A one-dimensional cluster A₂B₂C with contact forces

The real line holds two bosons A of mass 4, two bosons B of mass 4 and one particle C of mass 1. H = Σpᵢ²/2mᵢ + Σgᵢⱼδ(xᵢ − xⱼ) over ten pairs (ħ = 1), where g(AA) = −1, g(AB) = −1, g(AC) = −3, g(BB) = 1 and g(BC) = −1. Is A₂B₂C stable, and where is the bottom E of its spectrum?

Decimal bounds, including those on the margin of stability, are rounded outwards (lower ones down, upper ones up). Percentages come from the printed bounds.

A pair of reduced mass μ has the cusp exp(−κ|x|), with κ = −μg: κ(AA) = 1 × 2 = 2, κ(AB) = 1 × 2 = 2, κ(AC) = 3 × 4/5 = 12/5, κ(BB) = −1 × 2 = −2 and κ(BC) = 1 × 4/5 = 4/5. So A₂ is bound at −½ × 2 × 1 = −1, AB is bound at −½ × 2 × 1 = −1, AC is bound at −½ × 12/5 × 3 = −18/5 and BC is bound at −½ × 4/5 × 1 = −2/5.

Hall–Post: the internal kinetic energy is the sum of the pairs' relative ones with weights (mᵢ + mⱼ)/17, and each weight divides that pair's energy. Dropping the BB repulsion leaves E ≥ −1/(8/17) − 4 × 1/(8/17) − 2 × (18/5)/(5/17) − 2 × (2/5)/(5/17) = −1513/40 = −37.8250.

Barta: E is at least the least Hψ/ψ of any positive ψ. The product ψ of the ten cusps cancels every δ, and decays in each gap at the rate a = Σκ of the pairs spanning it. With vᵢ = −∂ᵢ ln ψ/mᵢ, the 16 orderings up to reflection have
ordering | a | v | Hψ/ψ = −Σ½mv² | probability, rounded to sum to 1
AABBC | 42/5, 64/5, 38/5, 32/5 | −21/10, −11/10, 13/10, 3/10, 32/5 | −882/25 | 0.0183
AABCB | 42/5, 64/5, 38/5, 14/5 | −21/10, −11/10, 13/10, 24/5, 7/10 | −678/25 | 0.0417
AACBB | 42/5, 64/5, 48/5, 14/5 | −21/10, −11/10, 16/5, 17/10, 7/10 | −578/25 | 0.0330
ABABC | 42/5, 36/5, 38/5, 32/5 | −21/10, 3/10, −1/10, 3/10, 32/5 | −742/25 | 0.0324
ABACB | 42/5, 36/5, 38/5, 14/5 | −21/10, 3/10, −1/10, 24/5, 7/10 | −538/25 | 0.0742
ABBAC | 42/5, 36/5, 10, 32/5 | −21/10, 3/10, −7/10, 9/10, 32/5 | −802/25 | 0.0247
ABBCA | 42/5, 36/5, 10, 42/5 | −21/10, 3/10, −7/10, 8/5, 21/10 | −502/25 | 0.0188
ABCAB | 42/5, 36/5, 36/5, 14/5 | −21/10, 3/10, 0, 11/10, 7/10 | −62/5 | 0.0783
ABCBA | 42/5, 36/5, 36/5, 42/5 | −21/10, 3/10, 0, −3/10, 21/10 | −18 | 0.0130
ACABB | 42/5, 10, 48/5, 14/5 | −21/10, −8/5, 1/10, 17/10, 7/10 | −422/25 | 0.0423
ACBAB | 42/5, 10, 36/5, 14/5 | −21/10, −8/5, 7/10, 11/10, 7/10 | −362/25 | 0.0564
BAABC | 14/5, 36/5, 38/5, 32/5 | −7/10, −11/10, −1/10, 3/10, 32/5 | −602/25 | 0.0974
BAACB | 14/5, 36/5, 38/5, 14/5 | −7/10, −11/10, −1/10, 24/5, 7/10 | −398/25 | 0.2225
BABAC | 14/5, 36/5, 10, 32/5 | −7/10, −11/10, −7/10, 9/10, 32/5 | −662/25 | 0.0740
BACAB | 14/5, 36/5, 36/5, 14/5 | −7/10, −11/10, 0, 11/10, 7/10 | −34/5 | 0.1175
BBAAC | 14/5, 48/5, 10, 32/5 | −7/10, −17/10, −1/10, 9/10, 32/5 | −722/25 | 0.0555
The least value, in AABBC, proves E ≥ −882/25 = −35.2800. The probabilities go as 1/Πa, halved for ABCBA and BACAB with no separate mirror image, and averaging with their unrounded values gives E ≤ −19.2523.

The v need not be a gradient. Squaring ∂ᵢ + mᵢvᵢ proves E ≥ −max Σ½mv² whenever the separation speeds of two neighbours, before and after their exchange, add up to at least −2g: 2 for AA, 2 for AB, 6 for AC, −2 for BB and 2 for BC. The optimum rounds to this, with v reversed and negated in mirror images.
ordering | v | Σ½mv²
AABBC | −1.73, −0.73, 1.11, 0.11, 4.91 | 21.59405
AABCB | −1.95, −0.95, 0.65, 4.05, 1.25 | 21.58125
AACBB | −2.04, −1.04, 3.06, 1.66, 0.66 | 21.5506
ABABC | −1.85, −0.09, 0.07, 0.56, 5.3 | 21.5432
ABACB | −2.04, −0.41, −0.01, 4.17, 1.43 | 21.44385
ABBAC | −1.67, 0.29, −0.71, 0.8, 5.2 | 21.5542
ABBCA | −1.94, 0.14, −0.86, 0.86, 2.46 | 21.5186
ABCAB | −2.41, −0.56, −0.28, 1.54, 1.51 | 21.586
ABCBA | −2.31, −0.28, 0, 0.28, 2.31 | 21.658
ACABB | −2.59, −1.35, 0.55, 1.68, 0.68 | 21.50205
ACBAB | −2.64, −1.28, 0.44, 1.31, 1.23 | 21.6036
BAABC | −1.23, −0.99, 0.01, 0.82, 5.52 | 21.5662
BAACB | −1.48, −1.11, −0.11, 4.33, 1.63 | 21.55745
BABAC | −1.05, −1.01, −0.27, 0.92, 5.56 | 21.5406
BACAB | −1.71, −1.56, 0, 1.56, 1.71 | 21.4308
BBAAC | −0.48, −1.48, −0.22, 0.78, 5.54 | 21.501
In BAABC, for instance, BA has 0.24 + 1.76 = 2 with ABABC, AA has 2 × 1 = 2, AB has 0.81 + 1.19 = 2 with BABAC and BC has 4.7 − 2.7 = 2 with BAACB. Hence E ≥ −21.658.

For an upper bound, let the rate in a gap depend freely on the two groups that it separates: a = 8.7 for A–AB₂C, 4.6 for B–A₂BC, 5.6 for C–A₂B₂, 12.6 for A₂–B₂C, 9.1 for AB–ABC, 10.2 for AC–AB₂, 9.9 for B₂–A₂C and 8.8 for BC–A₂B.
ordering | probability | v | Σ½mv² | contacts Σga
AABBC | 0.0402 | −2.175, −0.975, 0.95, 0.8, 5.6 | 30.13 | −8.7 − 12.6 + 8.8 − 5.6 = −18.1
AABCB | 0.0490 | −2.175, −0.975, 0.95, 4.2, 1.15 | 24.63 | −8.7 − 12.6 − 8.8 − 4.6 = −34.7
AACBB | 0.0435 | −2.175, −0.975, 2.7, 1.325, 1.15 | 21.16 | −8.7 − 37.8 − 9.9 + 4.6 = −51.8
ABABC | 0.0557 | −2.175, −0.1, 0.075, 0.8, 5.6 | 26.45 | −8.7 − 9.1 − 8.8 − 5.6 = −32.2
ABACB | 0.0678 | −2.175, −0.1, 0.075, 4.2, 1.15 | 20.96 | −8.7 − 9.1 − 26.4 − 4.6 = −48.8
ABBAC | 0.0480 | −2.175, −0.1, −0.275, 1.15, 5.6 | 27.96 | −8.7 + 9.1 − 10.2 − 16.8 = −26.6
ABBCA | 0.0309 | −2.175, −0.1, −0.275, 1.5, 2.175 | 20.22 | −8.7 + 9.1 − 10.2 − 26.1 = −35.9
ABCAB | 0.0655 | −2.175, −0.1, 0, 1.125, 1.15 | 14.66 | −8.7 − 9.1 − 27.3 − 4.6 = −49.7
ABCBA | 0.0173 | −2.175, −0.1, 0, 0.1, 2.175 | 18.96 | −8.7 − 9.1 − 9.1 − 8.7 = −35.6
ACABB | 0.0538 | −2.175, −1.5, 0.075, 1.325, 1.15 | 16.75 | −26.1 − 30.6 − 9.9 + 4.6 = −62
ACBAB | 0.0585 | −2.175, −1.5, 0.275, 1.125, 1.15 | 15.91 | −26.1 − 10.2 − 9.1 − 4.6 = −50
BAABC | 0.1053 | −1.15, −1.125, 0.075, 0.8, 5.6 | 22.15 | −4.6 − 9.1 − 8.8 − 5.6 = −28.1
BAACB | 0.1282 | −1.15, −1.125, 0.075, 4.2, 1.15 | 16.65 | −4.6 − 9.1 − 26.4 − 4.6 = −44.7
BABAC | 0.0908 | −1.15, −1.125, −0.275, 1.15, 5.6 | 23.65 | −4.6 − 9.1 − 10.2 − 16.8 = −40.7
BACAB | 0.0620 | −1.15, −1.125, 0, 1.125, 1.15 | 10.35 | −4.6 − 27.3 − 27.3 − 4.6 = −63.8
BBAAC | 0.0835 | −1.15, −1.325, −0.075, 1.15, 5.6 | 24.49 | 4.6 − 9.9 − 10.2 − 16.8 = −32.3
The unrounded entries give E ≤ −20.7149, and sums of 3, 8 and 24 such functions, with identical particles told apart and then symmetrized, give −20.8494, −20.9443 and −20.9762 (3.8 s).

Against E ≤ −20.9762, relative gaps are 80% for Hall–Post, 68% for Barta and 2.7% for the unrounded v, whose bound is −21.5419 (50 ms). Dropping the BB repulsion lowers that to −23.476. Uncertified, the optimum's multipliers (and the trial state) give probability 0.088 (0.111) to BAACB, 0.104 (0.103) to BAABC and 0.099 (0.095) to BABAC, the trial state's three likeliest orderings, while ⟨δ⟩ is 3.98 (4.10) for AA, 3.24 (3.28) for AB, 3.70 (3.57) for AC, 1.37 (1.74) for BB and 2.67 (2.51) for BC.

The same bound on the fragments gives thresholds of at least −17.1554 for B + A₂BC, at least −11.3169 for B₂ + A₂C, at least −8.1093 for A + AB₂C, at least −7.1937 for AB + ABC, at least −6.1194 for C + A₂B₂, at least −5.3778 for AC + AB₂, −22/5 for BC + A₂B and at least −1.9236 for A₂ + B₂C. So A₂B₂C is stable, by at least 3.8208, or about 18% of |E|.